Quantum free energy of scalar vibrations on the edge-decorated honeycomb lattice at T = 1/10

The infinite edge-decorated honeycomb lattice has sites A to E in each cell (r₁,r₂). The bonds are A–B, A–C, A–E(0,−1), B–D(−1,0), C–D, D–E and their translates, where a bare letter means cell 0. Each site has one displacement u, with mass 4 on A, D and 1 on B, C, E and a pinning energy (1/2)u². Bonds have energy ½κ(u − u′)², with κ = 1 on every bond. With ħ and Boltzmann's constant 1, bound W, the excess of the quantum over the classical free energy per mode.

Bounds are rounded outwards (lower ones down, upper ones up), and the gaps between them come from the printed numbers.

W is the mean of g = T ln(sinh y/y), y = 5√x, over the eigenvalues x = ω² of D, the matrix of force constants with each row divided by the mass of its site. As a sum of T ln(1 + x/ν²) over Matsubara frequencies ν, g(x) has derivatives of alternating sign. The absolute entries of D map the site weights (1, 2, 2, 1, 2) to (5/2, 8, 8, 5/2, 8), at most 4 times as much, so x ≤ 4, and pinning gives x ≥ 1/4.

Each of the two sites A and D has three springs to mass 1, so Dᵢᵢ = 1 and (D²)ᵢᵢ = 1² + 3×1/4 = 7/4.
Each of the three sites B, C and E has two springs to mass 4, so Dᵢᵢ = 3 and (D²)ᵢᵢ = 3² + 2×1/4 = 19/2.

For k = 0, 1, …, the moments mₖ = ⟨xᵏ⟩ begin 1, 11/5, 32/5, 101/5, 326/5, 1061/5, 27763/40, 45593/20. The means of (4 − x)xᵏ begin 9/5, 12/5, 27/5, 78/5, 243/5, 6189/40. Those of (x − 1/4)xᵏ begin 39/20, 117/20, 93/5, 1203/20, 1959/10, 25641/40, and with both factors 39/20, 24/5, 57/4, 447/10.

A Gauss, Radau or Lobatto rule replaces the spectrum by a few weighted nodes with the same moments up to order K, fixing none, one or both ends of x's range as nodes. The others are the roots of a polynomial that is orthogonal under the weight which vanishes at those ends. The rule integrates a Hermite interpolant of g, whose remainder has one sign, so rules with a node at 1/4 give lower bounds and the others upper bounds.
K = 1: Lobatto gives (12/25) g(1/4) + (13/25) g(4) ≈ 0.042 + 0.364, so W ≥ 0.406.
   Gauss gives g(11/5), so W ≤ 0.472.
K = 2: Radau gives (16/55) g(1/4) + (39/55) g(3) ≈ 0.0257 + 0.4119, so W ≥ 0.437.
   Radau gives (27/40) g(4/3) + (13/40) g(4) ≈ 0.225 + 0.228, so W ≤ 0.453.
K = 3: Lobatto gives (704/2875) g(1/4) + 0.5731 g(32/13) + (91/500) g(4) ≈ 0.0216 + 0.2918 + 0.1275, so W ≥ 0.4409.
   Gauss, from the roots of 13x² − 51x + 29, gives 0.4062 g((51 − √1093)/26) + 0.5938 g((51 + √1093)/26) ≈ 0.0827 + 0.3623, so W ≤ 0.4450.
K = 4: Radau, from the roots of 91x² − 377x + 263, gives (256/2791) g(1/4) + 0.32924 g(0.88791) + 0.579037 g(3.25494) ≈ 0.008107 + 0.081264 + 0.354837, so W ≥ 0.44420.
   Radau, from the roots of 11x² − 42x + 23, gives 0.394235 g((21 − 2√47)/11) + 0.5735074 g((21 + 2√47)/11) + (1/31) g(4) ≈ 0.077780 + 0.344380 + 0.022594, so W ≤ 0.44476.
K = 5: Lobatto, from the roots of 211x² − 834x + 511, gives 0.04866 g(1/4) + 0.3561 g(0.7581) + 0.57482 g(3.1945) + 0.02040 g(4) ≈ 0.00430 + 0.07796 + 0.34795 + 0.01429, so W ≥ 0.44450.
   Gauss, from the roots of 5x³ − 32x² + 59x − 26, gives 0.3809 g(0.6415) + 0.10786 g(2.4501) + 0.51123 g(3.3084) ≈ 0.07328 + 0.05475 + 0.31664, so W ≤ 0.44467.
K = 6: Radau, from the roots of 562x³ − 3979x² + 8215x − 4027, gives 0.03036388 g(1/4) + 0.3654325 g(0.7097125) + 0.2827767 g(2.9637) + 0.3214269 g(3.406658) ≈ 0.0026836 + 0.0760416 + 0.1629330 + 0.2029205, so W ≥ 0.444578.
   Radau, from the roots of 16x³ − 87x² + 130x − 51, gives 0.3605242 g(0.6207291) + 0.058983 g(1.5928) + 0.566631 g(3.22400) + (7/505) g(4) ≈ 0.067591 + 0.022266 + 0.345070 + 0.009709, so W ≤ 0.444636.

Gaps are relative to the last row's midpoint, W ≈ 0.445, and K = 9 is skipped.
K | W ≥ | W ≤ | gap/W
6 | 0.444578 | 0.444636 | 0.013%
7 | 0.444588 | 0.444608 | 0.0045%
8 | 0.4446048 | 0.4446073 | 0.00056%
10 | 0.44460654 | 0.44460684 | 6.7×10⁻⁵%
These rules and 20 exact moments took 0.08 s. The Wigner–Kirkwood series begins 11/12 − 20/9 + 12625/1134 − 101875/1512 ≈ −57.55, with growing terms. Over a range of T, K = 8 gives:
T | W ≥ | W ≤
2/5 | 0.202388 | 0.202389
1/5 | 0.324661 | 0.324662
1/10 | 0.444604 | 0.444608
1/20 | 0.538498 | 0.538509
1/40 | 0.602764 | 0.602780

Doubling the mass of every E changes the moments to 1, 19/10, 99/20, 293/20, 3647/80, …, and K = 10 then gives 0.40158488 ≤ W′ ≤ 0.40158530. The reduced isotopic partition-function ratio r per E has ln r = 5(W − W′)/T, so 2.151062 ≤ ln r ≤ 2.151098, where Bigeleisen and Mayer's first-order formula gives 6.25.